Do the charges −1, −0.95 and 1.2 bind at masses 1, 1/2 and 4?

In the 3D continuum (ħ = 1), three particles with masses 1, 1/2 and 4 and charges −1, −0.95 and 1.2 have
H = p₁²/2 + p₂² + p₃²/8 + 0.95/r₁₂ − 1.2/r₁₃ − 1.14/r₂₃.
E is the bottom of the spectrum at zero total momentum.

Final and intermediate bounds are rounded outwards (lower ones down, upper ones up), with their coefficients rounded in the safe direction and the masses around a fixed centre up. Percentages come from the printed numbers.

1. The threshold. The atom 13 has reduced mass 0.8 and energy −0.576 and the atom 23 has reduced mass 4/9 and energy −0.2888, so binding means E < −0.576. Far away, particle 2 feels −0.19/r, which guarantees some binding but not how much.

2. One exponential. Any state's mean energy bounds E from above. Put r₁₂ = x + y, r₁₃ = x + z, r₂₃ = y + z, with volume r₁₂r₁₃r₂₃ dx dy dz. For the weight exp(−αx − βy − γz), let Π = αβγ. In units of 1/Π³, the overlap (the integral of 1) is 2(α + β + γ)(αβ + αγ + βγ) − 4Π, and the integral of 1/r₁₂ is 2α²β² + (α + β + γ)Π. By parts, ψ = e^(−F) has ⟨p²⟩ = ⟨∇²F⟩/2. Between two exponentials with exponents a, b and a′, b′ at a particle, its p² gives (a + b)(a′ + b′) − (ab′ + a′b)(1 − cos θ), with θ the angle there, and the integral of 1 − cos θ₁ is 4α²(β + γ). Take ψ = exp(−4r₁₃ − r₂₃/2).
ψ² has (α, β, γ) = (8, 1, 9), Π = 72 and overlap 2·18·89 − 4·72 = 2916. 1/r₁₂ gives 2·8² + 1296 = 1424, 1/r₁₃ gives 2·72² + 1296 = 11664 and 1/r₂₃ gives 2·9² + 1296 = 1458.
Then p₁² gives 4·11664 = 46656, p₂² gives (1/2)·1458 = 729 and p₃² gives 4·11664 + (1/2)·1458 = 47385. The kinetic energy is (1/2)·46656 + 729 + (1/8)·47385 = 239841/8 and the net attraction is −0.95·1424 + 1.2·11664 + 1.14·1458 = 14306.12.
Multiplying the exponents by λ gives ⟨H⟩ ≤ 10.2813λ² − 4.90607λ. At λ ≈ 0.2386, E ≤ −4.90607²/(4·10.2813) ≤ −0.58527. That is 1.6% below −0.576.

3. Two exponentials. Take ψ = φ + χ/2, with φ = exp(−7r₁₃ − r₂₃) and χ = exp(2r₁₂ − 6r₁₃ − 6r₂₃).
φ² has (α, β, γ) = (14, 2, 16), Π = 448 and overlap 2·32·284 − 4·448 = 16384. 1/r₁₂ gives 2·28² + 14336 = 15904, 1/r₁₃ gives 2·224² + 14336 = 114688 and 1/r₂₃ gives 2·32² + 14336 = 16384.
Then p₁² gives 7·114688 = 802816, p₂² gives 16384 and p₃² gives 7·114688 + 16384 = 819200. The kinetic energy is (1/2)·802816 + 16384 + (1/8)·819200 = 520192 and the net attraction is −0.95·15904 + 1.2·114688 + 1.14·16384 = 141194.56.
φχ has (α, β, γ) = (11, 5, 20), Π = 1100 and overlap 2·36·375 − 4·1100 = 22600. 1/r₁₂ gives 2·55² + 39600 = 45650, 1/r₁₃ gives 2·220² + 39600 = 136400 and 1/r₂₃ gives 2·100² + 39600 = 59600. The three 1 − cos θ give 12100, 3100 and 25600.
Then p₁² gives 28·22600 + 14·12100 = 802200, p₂² gives 4·22600 + 2·3100 = 96600 and p₃² gives 96·22600 − 48·25600 = 940800. The kinetic energy is (1/2)·802200 + 96600 + (1/8)·940800 = 615300 and the net attraction is −0.95·45650 + 1.2·136400 + 1.14·59600 = 376513/2.
χ² has (α, β, γ) = (8, 8, 24), Π = 1536 and overlap 2·40·448 − 4·1536 = 29696. 1/r₁₂ gives 2·64² + 61440 = 69632, 1/r₁₃ gives 2·192² + 61440 = 135168 and 1/r₂₃ gives 2·192² + 61440 = 135168.
Then p₁² gives −2·69632 + 6·135168 = 671744, p₂² gives −2·69632 + 6·135168 = 671744 and p₃² gives 6·135168 + 6·135168 = 1622016. The kinetic energy is (1/2)·671744 + 671744 + (1/8)·1622016 = 1210368 and the net attraction is −0.95·69632 + 1.2·135168 + 1.14·135168 = 250142.72.
Relative to φ², the other two have the weights (112/275)³ ≈ 0.06755476 and (1/4)·(7/24)³ ≈ 0.006202980. The sums are about 18094.94 for the norm, 569266.3 for the kinetic energy and 155463.8 for the attraction.
Multiplying the exponents by λ gives ⟨H⟩ ≤ 31.4600λ² − 8.59156λ. At λ ≈ 0.1365, E ≤ −8.59156²/(4·31.4600) ≤ −0.58657.

4. Bazley's lower bound. Since p₃² = (p₁ + p₂)² = 2p₁²/3 − 2p₂² + 3((1/3)p₁ + p₂)², the kinetic energy is at least that of masses 6/7 and 2/3 around a fixed centre. Without 0.95/r₁₂ the ground state is exp(−36r₁₃/35 − 0.76r₂₃), at −108/175 − 0.4332 = −18381/17500, and the next level is 0.3249 higher. The bare ground state has ⟨r₁₂⟩ = 3/(72/35) + 3/1.52 − (3·(36/35)² + 7·(36/35)·0.76 + 3·0.76²)/(2·(313/175)³) ≤ 2.526, so by Cauchy–Schwarz 0.95/r₁₂ is at least 0.95/2.526 times its projector. That lifts this one state and leaves the next level where it is.
E ≥ −18381/17500 + min(0.95/2.526, 0.3249) ≥ −0.72545.

Result: −0.72545 ≤ E ≤ −0.58657. The system is bound by at least 0.58657 − 0.576 = 0.01057, or about 1.8% of the atom's binding energy. A large basis gives −0.58781 (uncertified), so the proof finds about 90% of the binding.
Step 3's state has ⟨1/r₁₂⟩ ≤ 0.147, ⟨1/r₁₃⟩ ≈ 0.941 and ⟨1/r₂₃⟩ ≈ 0.160. So it stays below −0.576 while the coefficient of 1/r₁₂ is under 0.95 + 0.01057/0.147 ≥ 1.021.

Second case. Three particles with masses 1, 1/2 and 4 and charges −1, −1.05 and 1.2 have
H = p₁²/2 + p₂² + p₃²/8 + 1.05/r₁₂ − 1.2/r₁₃ − 1.26/r₂₃.

1. The threshold. The atom 13 has reduced mass 0.8 and energy −0.576 and the atom 23 has reduced mass 4/9 and energy −0.3528, so binding means E < −0.576. Far away, particle 2 feels −0.21/r, which guarantees some binding but not how much.

2. One exponential. Take ψ = exp(−7r₁₃/2 − r₂₃/2).
ψ² has (α, β, γ) = (7, 1, 8), Π = 56 and overlap 2·16·71 − 4·56 = 2048. 1/r₁₂ gives 2·7² + 896 = 994, 1/r₁₃ gives 2·56² + 896 = 7168 and 1/r₂₃ gives 2·8² + 896 = 1024.
Then p₁² gives (7/2)·7168 = 25088, p₂² gives (1/2)·1024 = 512 and p₃² gives (7/2)·7168 + (1/2)·1024 = 25600. The kinetic energy is (1/2)·25088 + 512 + (1/8)·25600 = 16256 and the net attraction is −1.05·994 + 1.2·7168 + 1.26·1024 = 8848.14.
Multiplying the exponents by λ gives ⟨H⟩ ≤ 7.9375λ² − 4.32038λ. At λ ≈ 0.2721, E ≤ −4.32038²/(4·7.9375) ≤ −0.58789. That is 2.1% below −0.576.

3. Two exponentials. Take ψ = φ + χ/2, with φ = exp(−7r₁₃ − r₂₃) and χ = exp(2r₁₂ − 6r₁₃ − 6r₂₃).
φ² has (α, β, γ) = (14, 2, 16), Π = 448 and overlap 2·32·284 − 4·448 = 16384. 1/r₁₂ gives 2·28² + 14336 = 15904, 1/r₁₃ gives 2·224² + 14336 = 114688 and 1/r₂₃ gives 2·32² + 14336 = 16384.
Then p₁² gives 7·114688 = 802816, p₂² gives 16384 and p₃² gives 7·114688 + 16384 = 819200. The kinetic energy is (1/2)·802816 + 16384 + (1/8)·819200 = 520192 and the net attraction is −1.05·15904 + 1.2·114688 + 1.26·16384 = 141570.24.
φχ has (α, β, γ) = (11, 5, 20), Π = 1100 and overlap 2·36·375 − 4·1100 = 22600. 1/r₁₂ gives 2·55² + 39600 = 45650, 1/r₁₃ gives 2·220² + 39600 = 136400 and 1/r₂₃ gives 2·100² + 39600 = 59600. The three 1 − cos θ give 12100, 3100 and 25600.
Then p₁² gives 28·22600 + 14·12100 = 802200, p₂² gives 4·22600 + 2·3100 = 96600 and p₃² gives 96·22600 − 48·25600 = 940800. The kinetic energy is (1/2)·802200 + 96600 + (1/8)·940800 = 615300 and the net attraction is −1.05·45650 + 1.2·136400 + 1.26·59600 = 381687/2.
χ² has (α, β, γ) = (8, 8, 24), Π = 1536 and overlap 2·40·448 − 4·1536 = 29696. 1/r₁₂ gives 2·64² + 61440 = 69632, 1/r₁₃ gives 2·192² + 61440 = 135168 and 1/r₂₃ gives 2·192² + 61440 = 135168.
Then p₁² gives −2·69632 + 6·135168 = 671744, p₂² gives −2·69632 + 6·135168 = 671744 and p₃² gives 6·135168 + 6·135168 = 1622016. The kinetic energy is (1/2)·671744 + 671744 + (1/8)·1622016 = 1210368 and the net attraction is −1.05·69632 + 1.2·135168 + 1.26·135168 = 259399.68.
Relative to φ², the other two have the weights (112/275)³ ≈ 0.06755476 and (1/4)·(7/24)³ ≈ 0.006202980. The sums are about 18094.94 for the norm, 569266.3 for the kinetic energy and 156071.7 for the attraction.
Multiplying the exponents by λ gives ⟨H⟩ ≤ 31.4600λ² − 8.62515λ. At λ ≈ 0.1371, E ≤ −8.62515²/(4·31.4600) ≤ −0.59117.

4. Bazley's lower bound. Since p₃² = (p₁ + p₂)² = 0.6p₁² − 3p₂²/2 + (5/2)(0.4p₁ + p₂)², the kinetic energy is at least that of masses 0.870 and 8/13 around a fixed centre. Without 1.05/r₁₂ the ground state is exp(−1.044r₁₃ − 252r₂₃/325), at −0.6264 − 3969/8125 = −18117/16250, and the next level is 11907/32500 higher. The bare ground state has ⟨r₁₂⟩ = 3/2.088 + 3/(504/325) − (3·1.044² + 7·1.044·(252/325) + 3·(252/325)²)/(2·(5913/3250)³) ≤ 2.480, so by Cauchy–Schwarz 1.05/r₁₂ is at least 1.05/2.480 times its projector.
E ≥ −18117/16250 + min(1.05/2.480, 11907/32500) ≥ −0.74853.

Result: −0.74853 ≤ E ≤ −0.59117. The system is bound by at least 0.59117 − 0.576 = 0.01517, or about 2.6% of the atom's binding energy. A large basis gives −0.59256 (uncertified), so the proof finds about 92% of the binding.
Step 3's state has ⟨1/r₁₂⟩ ≤ 0.148, ⟨1/r₁₃⟩ ≈ 0.945 and ⟨1/r₂₃⟩ ≈ 0.161. So it stays below −0.576 while the coefficient of 1/r₁₂ is under 1.05 + 0.01517/0.148 ≥ 1.15.